Barta bounds for the odd (0,1) level of charges 3 and 1 in a plane at R = 3

An electron in ℝ² has H = −½Δ − 3/r_A − 1/r_B in atomic units, with A and B fixed 3 apart. With ξ = (r_A+r_B)/3 and η = (r_B−r_A)/3, the odd (0,1) state is y f(ξ)g(η), y being the coordinate across the axis, where f has no node and g has one node. We enclose its energy E without any integral.

Bounds are rounded outwards (lower ones down, upper ones up). Gaps come from the printed bounds.

For E = −(2/9)p², 2r_Ar_B(H−E) acts on fg as the sum of
X = −(ξ²−1)∂² − 3ξ∂ + p²(ξ²−1) − 12ξ and Y = −(1−η²)∂² + 3η∂ + p²(1−η²) − 6η.
X's lowest eigenvalue α and Y's second β grow with p and cancel at this level, so α + β ≥ 0 at some p proves E ≥ −(2/9)p². Barta's inequality, applied between the nodes, keeps them within the ranges of Xf/f and Yg/g for trial functions with the right numbers of nodes. These ratios have poles unless Xf and Yg vanish at the nodes.

From below, take p = 2.315, t = (ξ−1)/(ξ+1) in [0,1), and f = (ξ+1)^(1.1) e^(−2.315ξ)h(t). Then Xf/f has the term (4.63×2.6 − 12)ξ ≥ 0.038, and the rest is −6.743 − 1.76t − [t(1−t)²h″ + (1.5 − 9.06t − 1.7t²)h′]/h. Put h = exp(∫v dt) with v = 0.18. That makes the rest
−7.013 − 0.1616t + 0.3708t² − 0.0324t³,
whose turning and end values are −7.0130 at t = 0, −7.0310 at 0.22 and −6.8362 at 1. Adding the ξ term's 0.038, α ≥ −6.993.
Put g = (η−0.63)exp(∫v dη) with v = ℓ + (η−0.63)(0.56 − 0.25η), where ℓ ≈ 1.5669 has the least degree that makes Yg vanish at 0.63. Then Yg/g = 5.3592 − 6η − 5.3592η² − (1−η²)(2.1915 + 1.2422η − 0.0922η² − 0.3588η³ + 0.0625η⁴) + 3η(1.2141 + 0.7175η − 0.25η²) − (−3.8543 − 3.6338η − 1.12η² + 0.5η³), the last bracket coming from differentiating the factor (η−0.63). That is
7.0220 + 0.0339η + 0.1971η² + 0.3510η³ − 0.1547η⁴ − 0.3588η⁵ + 0.0625η⁶,
whose turning and end values are 7.1007 at η = −1, 7.0049 at −0.69, 7.0202 at −0.22, 7.0201 at −0.14, 7.1924 at 0.84 and 7.1529 at 1. So β ≥ 7.004, α + β ≥ 0.011, and E ≥ −(2/9)(2.315)² ≥ −1.1910. Here and below, coefficients are shown rounded, but each step and value uses the exact ones.

From above, take p = 2.29, and f = (ξ+1)^(1.12) e^(−2.29ξ)h(t). Then Xf/f has the term (4.58×2.62 − 12)ξ ≤ −0.0004, and the rest is −6.8096 − 1.8144t − [t(1−t)²h″ + (1.5 − 8.92t − 1.74t²)h′]/h. Put h = exp(∫v dt) with v = 0.17. That makes the rest
−7.0646 − 0.3269t + 0.3536t² − 0.0289t³,
whose turning and end values are −7.0646 at t = 0, −7.1433 at 0.49 and −7.0668 at 1. Adding the ξ term's −0.0004, α ≤ −7.065.
Put g = (η−0.62)exp(∫v dη) with v = ℓ + (η−0.62)(0.54 − 0.22η), where ℓ ≈ 1.5107 has the least degree that makes Yg vanish at 0.62. Then Yg/g = 5.2441 − 6η − 5.2441η² − (1−η²)(2.0592 + 1.1508η − 0.0599η² − 0.2976η³ + 0.0484η⁴) + 3η(1.1759 + 0.6764η − 0.22η²) − (−3.7933 − 3.4614η − 1.08η² + 0.44η³)
= 6.9782 − 0.1616η − 0.0158η² + 0.3484η³ − 0.1083η⁴ − 0.2976η⁵ + 0.0484η⁶,
whose turning and end values are 7.0133 at η = −1, 6.9838 at −0.84, 7.0185 at −0.39 and 6.7917 at 1. So β ≤ 7.019, α + β ≤ −0.046, and E ≤ −(2/9)(2.29)² ≤ −1.165.

At p = 2.315, α's floor −6.993 becomes −8.47 without the coefficient 0.18. At p = 2.315, β's floor 7.004 becomes 5.46 with the node 0.63 at 0.58, 6.17 with the node 0.63 at 0.68, 4.36 without the coefficient 0.56 and 5.87 without the coefficient −0.25. Without (ξ+1)^(1.1), Xf/f would fall like −5.055ξ and give no bound.

Tuning p, the nodes and the polynomials in the two exponents, of the listed degrees in t and η, gives these bounds on E. It starts from a fit to the finite-difference results below. The slack is how far the floors lie under α and β at the true p.
degrees | lower | upper | gap/(−E) | slack under α, β | time
0, 1 | −1.99 | −1.03 | 81% | 1, 3 | 40 ms
0, 2 | −1.39 | −1.11 | 24% | 1, 0.4 | 60 ms
1, 3 | −1.1840 | −1.1748 | 0.78% | 0.004, 0.01 | 80 ms
1, 4 | −1.1837 | −1.1750 | 0.74% | 0.004, 0.01 | 0.1 s
2, 5 | −1.18211 | −1.18119 | 0.078% | 0.0005, 0.003 | 0.1 s
3, 7 | −1.181770 | −1.181713 | 0.0048% | 2×10⁻⁶, 0.0003 | 0.1 s
4, 9 | −1.1817366 | −1.1817350 | 0.00014% | <10⁻⁶, 5×10⁻⁶ | 0.2 s

Finite differences, uncertified, give E ≈ −1.18174 and α = −β ≈ −7.020, with g vanishing at η ≈ 0.625.